Three-index conditions on a few orbitals: PNS with P–N–S at 135°, (8e, 8o)

The model geometry is linear, with these bond lengths in Å: P–N 1.52; N–S 1.56. From there the angle P–N–S is set to 135°. H is the Coulomb Hamiltonian of 8 electrons in the 8 natural orbitals of a ¹A′ CASSCF/cc-pVDZ solution, with 15 inner orbitals (12 a′, 3 a″) kept full. This finite model is defined by its integrals in double precision, and its lower bounds say nothing about the continuum.

Orbitals (Cs labels; main atomic weights):
1 (a′): σ(P–N, N–S); N 2s 55%, S 3p 25%
2 (a′): σ(P–N, N–S); N 2p 58%, P 3p 26%
3 (a″): π(P–N); N 2p 57%, P 3p 41%
4 (a′): in-plane π(P–N); N 2p 58%, P 3p 34%
5 (a′): in-plane π*(P–N); P 3p 54%, N 2p 30%
6 (a″): π*(P–N, N–S); P 3p 42%, N 2p 37%
7 (a′): σ*(P–N); P 3p 43%, N 2p 26%
8 (a′): σ*(N–S); S 3p 46%, N 2s 20%, non-valence 11%

The determinant Φ with occupations |22220000⟩ lies at −792.6011 hartree. E is H's lowest singlet eigenvalue, in millihartree (mEh) from there, and −E will be called the correlation energy. On which orbitals must T1 and T2′ be imposed to mend the DQG lower bound?

Energy bounds are rounded outwards (lower ones down, upper ones up). The gaps and percentages that follow come from the printed numbers.

⟨H⟩ is linear in the one- and two-electron density matrices (the moments), so its minimum under conditions that every state obeys is a lower bound, here certified in interval arithmetic. The minimizing moments are called the optimum. With annihilators a, occupations n = a†a and their total N, ⟨B†B⟩ ≥ 0 for any linear combination B of monomials aa (D), a†a† (Q) or a†a (G). For aaa (T1) or a†aa (T2), the three-electron terms cancel in ⟨B†B + BB†⟩ ≥ 0. T2′ is ⟨B†B + CC†⟩ ≥ 0, where C is of type a†aa and B adds single annihilators to it. The moments are spin-invariant, and obey the sum rules ⟨X(N − 8)⟩ = ⟨XS_z⟩ = 0 for X = 1 or a†a.

Full CI (924 ¹A′ functions) gives a state Ψ with the leading weights |22220000⟩ 0.920, |22202000⟩ 0.018, |22111100⟩ 0.017, |22020200⟩ 0.012, |21211010⟩ 0.0062, |21120110⟩ 0.0062 and occupations 1.982, 1.975, 1.943, 1.931, 0.069, 0.058, 0.024, 0.018. Ψ proves E ≤ −147.123 and is numerically exact, so a lower bound's gap to that is its own slack. DQG gives E ≥ −161.65 in 0.3 s, a gap of 14.527 mEh, or 9.9% of the correlation energy.

Restricted to k orbitals, T1 and T2′ are matrices with one row for each operator, or k(2k² − k + 1) spin-adapted rows. The DQG optimum, with (uncertified) occupations 1.976, 1.972, 1.934, 1.920, 0.079, 0.067, 0.027, 0.024, violates them by over 10⁻⁵ on 5 of the 28 pairs, 39 of the 56 triples and 70 of the 70 quadruples of orbitals. An eigenvalue is the least value of a condition's mean square over B with coefficients of norm 1. Each line below adds the conditions on one of the most violated sets to DQG, or on all sets of a size at once, as separate matrices.
orbitals | rows | lowest eigenvalue | E ≥ | DQG gap closed
{3,5} | 14 | −0.0031 | −161.63 | 0.1%
{4,6} | 14 | −0.0028 | −161.63 | 0.1%
{1,4,6} | 48 | −0.0058 | −161.50 | 1.0%
{3,5,8} | 48 | −0.0051 | −161.61 | 0.3%
{1,3,5} | 48 | −0.0047 | −161.56 | 0.6%
{3,4,5,6} | 116 | −0.0067 | −161.33 | 2.2%
{1,4,5,6} | 116 | −0.0064 | −161.24 | 2.8%
{1,4,6,8} | 116 | −0.0063 | −161.36 | 2.0%
{1,4,5,8} | 116 | −0.0062 | −160.46 | 8.2%
all pairs | 392 | – | −161.59 | 0.4%
all triples | 2688 | – | −160.96 | 4.7%
all quadruples | 8120 | – | −157.67 | 27%

Now grow the best of those quadruples, 1 [σ(P–N, N–S)], 4 [in-plane π(P–N)], 5 [in-plane π*(P–N)] and 8 [σ*(N–S)], by adding each time the orbital that exposes the lowest eigenvalue. The DQG optimum violates T1 on the set. Take B₁ = a₅↑a₁↓a₁↑ and B₂ = a₅↑a₄↓a₄↑ (braces are anticommutators).
rounded mean of | Ψ | DQG
{B₁†, B₁} = n₁↑n₁↓n₅↑ + (1−n₁↑)(1−n₁↓)(1−n₅↑) = 1 − n₁↑ − n₁↓ − n₅↑ + n₁↑n₁↓ + n₁↑n₅↑ + n₁↓n₅↑ | 0.0343 | 0.0369
{B₂†, B₂} = n₄↑n₄↓n₅↑ + (1−n₄↑)(1−n₄↓)(1−n₅↑) | 0.0014 | −0.0003
{B₁†, B₂} = [n₅↑ + (1−n₅↑)]a†₁↑a†₁↓a₄↓a₄↑ = a†₁↑a†₁↓a₄↓a₄↑ | 0.0032 | 0.0063
The last column's −0.0003 for B₂ is already impossible, and the cross term makes it worse. For B = B₁ − 4B₂, ⟨B†B + BB†⟩ = 0.0369 − 16×0.0003 − 8×0.0063 = −0.0183, against 0.0311 in Ψ.
The DQG optimum violates T2′ on the set. Take B₁ = a†₄↓a₈↑a₁↑ and B₂ = a†₁↓a₈↑a₁↑.
rounded mean of | Ψ | DQG
{B₁†, B₁} = n₁↑(1−n₄↓)n₈↑ + (1−n₁↑)n₄↓(1−n₈↑) = n₄↓ − n₁↑n₄↓ + n₁↑n₈↑ − n₄↓n₈↑ | 0.0020 | 0.0011
{B₂†, B₂} = n₁↑(1−n₁↓)n₈↑ + (1−n₁↑)n₁↓(1−n₈↑) | 0.0027 | 0.0002
{B₁†, B₂} = −[n₁↑n₈↑ − (1−n₁↑)(1−n₈↑)]a†₁↓a₄↓ = (1 − n₁↑ − n₈↑)a†₁↓a₄↓ | 0.0001 | 0.0012
In the last column the cross term's size exceeds the Cauchy–Schwarz limit √(0.0011×0.0002) = 0.0005. For B = B₁ − B₂, ⟨B†B + BB†⟩ = 0.0011 + 0.0002 − 2×0.0012 = −0.0011, against 0.0045 in Ψ. With 116 rows on {1,4,5,8} (0.4 s), E ≥ −160.46: 8.2% of the DQG gap is closed.

Adding orbital 2, 3, 6 or 7 would expose an eigenvalue of −0.0044, −0.0057, −0.0065 or −0.0042, so 6 [π*(P–N, N–S)] is next. The previous optimum violates T1 on the enlarged set. Take B₁ = a₆↑a₅↑a₄↓, B₂ = a₆↑a₅↑a₁↓ and B₃ = a₆↓a₅↑a₄↑.
rounded mean of | Ψ | optimum
{B₁†, B₁} = n₄↓n₅↑n₆↑ + (1−n₄↓)(1−n₅↑)(1−n₆↑) = 1 − n₄↓ − n₅↑ − n₆↑ + n₄↓n₅↑ + n₄↓n₆↑ + n₅↑n₆↑ | 0.0085 | 0.0059
{B₂†, B₂} = n₁↓n₅↑n₆↑ + (1−n₁↓)(1−n₅↑)(1−n₆↑) | 0.0084 | 0.0044
{B₃†, B₃} = n₄↑n₅↑n₆↓ + (1−n₄↑)(1−n₅↑)(1−n₆↓) | 0.0030 | 0.0041
{B₁†, B₂} = [n₅↑n₆↑ − (1−n₅↑)(1−n₆↑)]a†₄↓a₁↓ = −(1 − n₅↑ − n₆↑)a†₄↓a₁↓ | 0.0007 | 0.0039
{B₁†, B₃} = [n₅↑ + (1−n₅↑)]a†₄↓a†₆↑a₆↓a₄↑ = a†₄↓a†₆↑a₆↓a₄↑ | 0.0027 | 0.0051
{B₂†, B₃} = [n₅↑ + (1−n₅↑)]a†₁↓a†₆↑a₆↓a₄↑ = a†₁↓a†₆↑a₆↓a₄↑ | 0.0001 | −0.0004
For B = B₁ − B₂ − B₃, the last column gives ⟨B†B + BB†⟩ = 0.0059 + 0.0044 + 0.0041 − 2×0.0039 − 2×0.0051 − 2×0.0004 = −0.0044, against 0.0133 in Ψ.
The previous optimum violates T2′ on the enlarged set. Take B₁ = a†₆↓a₆↑a₅↑, B₂ = a†₄↓a₅↑a₄↑ and B₃ = a†₈↓a₈↑a₅↑.
rounded mean of | Ψ | optimum
{B₁†, B₁} = n₅↑n₆↑(1−n₆↓) + (1−n₅↑)(1−n₆↑)n₆↓ = n₆↓ + n₅↑n₆↑ − n₅↑n₆↓ − n₆↑n₆↓ | 0.0094 | 0.0066
{B₂†, B₂} = n₄↑(1−n₄↓)n₅↑ + (1−n₄↑)n₄↓(1−n₅↑) | 0.0034 | 0.0039
{B₃†, B₃} = n₅↑n₈↑(1−n₈↓) + (1−n₅↑)(1−n₈↑)n₈↓ | 0.0039 | 0.0021
{B₁†, B₂} = −[n₅↑ + (1−n₅↑)]a†₄↓a†₆↑a₆↓a₄↑ = −a†₄↓a†₆↑a₆↓a₄↑ | −0.0027 | −0.0051
{B₁†, B₃} = [n₅↑ + (1−n₅↑)]a†₆↑a†₈↓a₈↑a₆↓ = a†₆↑a†₈↓a₈↑a₆↓ | −0.0015 | −0.0022
{B₂†, B₃} = −[n₅↑ + (1−n₅↑)]a†₄↑a†₈↓a₈↑a₄↓ = −a†₄↑a†₈↓a₈↑a₄↓ | −0.0004 | −0.0010
For B = B₁ + B₂ + B₃, the last column gives ⟨B†B + BB†⟩ = 0.0066 + 0.0039 + 0.0021 − 2×0.0051 − 2×0.0022 − 2×0.0010 = −0.0040, against 0.0075 in Ψ. With 230 rows on {1,4,5,6,8} (0.5 s), E ≥ −159.88: 12% of the DQG gap is closed.

Adding orbital 2, 3 or 7 would expose an eigenvalue of −0.0050, −0.0077 or −0.0052, so 3 [π(P–N)] is next. The previous optimum violates T1 on the enlarged set. Take B₁ = a₃↑a₁↓a₁↑ and B₂ = a₆↓a₆↑a₃↑.
rounded mean of | Ψ | optimum
{B₁†, B₁} = n₁↑n₁↓n₃↑ + (1−n₁↑)(1−n₁↓)(1−n₃↑) = 1 − n₁↑ − n₁↓ − n₃↑ + n₁↑n₁↓ + n₁↑n₃↑ + n₁↓n₃↑ | 0.9596 | 0.9600
{B₂†, B₂} = n₃↑n₆↑n₆↓ + (1−n₃↑)(1−n₆↑)(1−n₆↓) | 0.0017 | 0.0006
{B₁†, B₂} = [n₃↑ + (1−n₃↑)]a†₁↑a†₁↓a₆↓a₆↑ = a†₁↑a†₁↓a₆↓a₆↑ | −0.0218 | −0.0418
In the last column the cross term's size exceeds the Cauchy–Schwarz limit √(0.9600×0.0006) = 0.0240. For B = B₁ + 16B₂, ⟨B†B + BB†⟩ = 0.9600 + 256×0.0006 − 32×0.0418 = −0.2240, against 0.6972 in Ψ.
The previous optimum violates T2′ on the enlarged set. Take B₁ = a†₃↓a₆↑a₄↑, B₂ = a†₃↓a₅↑a₃↑ and B₃ = a†₄↓a₆↑a₃↑.
rounded mean of | Ψ | optimum
{B₁†, B₁} = (1−n₃↓)n₄↑n₆↑ + n₃↓(1−n₄↑)(1−n₆↑) = n₃↓ − n₃↓n₄↑ − n₃↓n₆↑ + n₄↑n₆↑ | 0.0363 | 0.0407
{B₂†, B₂} = n₃↑(1−n₃↓)n₅↑ + (1−n₃↑)n₃↓(1−n₅↑) | 0.0169 | 0.0174
{B₃†, B₃} = n₃↑(1−n₄↓)n₆↑ + (1−n₃↑)n₄↓(1−n₆↑) | 0.0017 | 0.0010
{B₁†, B₂} = [(1−n₃↓) + n₃↓]a†₄↑a†₆↑a₅↑a₃↑ = a†₄↑a†₆↑a₅↑a₃↑ | −0.0230 | −0.0264
{B₁†, B₃} = −[n₆↑ + (1−n₆↑)]a†₄↑a†₄↓a₃↓a₃↑ = −a†₄↑a†₄↓a₃↓a₃↑ | −0.0043 | −0.0029
{B₂†, B₃} = −[n₃↑ + (1−n₃↑)]a†₄↓a†₅↑a₆↑a₃↓ = −a†₄↓a†₅↑a₆↑a₃↓ | 0.0024 | 0.0033
For B = B₁ + 2B₂ − 2B₃, the last column gives ⟨B†B + BB†⟩ = 0.0407 + 4×0.0174 + 4×0.0010 − 4×0.0264 + 4×0.0029 − 8×0.0033 = −0.0061, against 0.0167 in Ψ. With 402 rows on {1,3,4,5,6,8} (0.8 s), E ≥ −157.77: 27% of the DQG gap is closed.

Adding orbital 2 or 7 would expose an eigenvalue of −0.0043 or −0.0046, so 7 [σ*(P–N)] is next. With 644 rows on {1,3,4,5,6,7,8} (1.9 s), E ≥ −155.05: 45% of the DQG gap is closed.

Orbital 2 [σ(P–N, N–S)] comes last. With 968 rows on {1,2,3,4,5,6,7,8} (4.8 s), E ≥ −147.986: 94% of the DQG gap is closed, and 0.863 mEh (0.59% of the correlation energy) is left.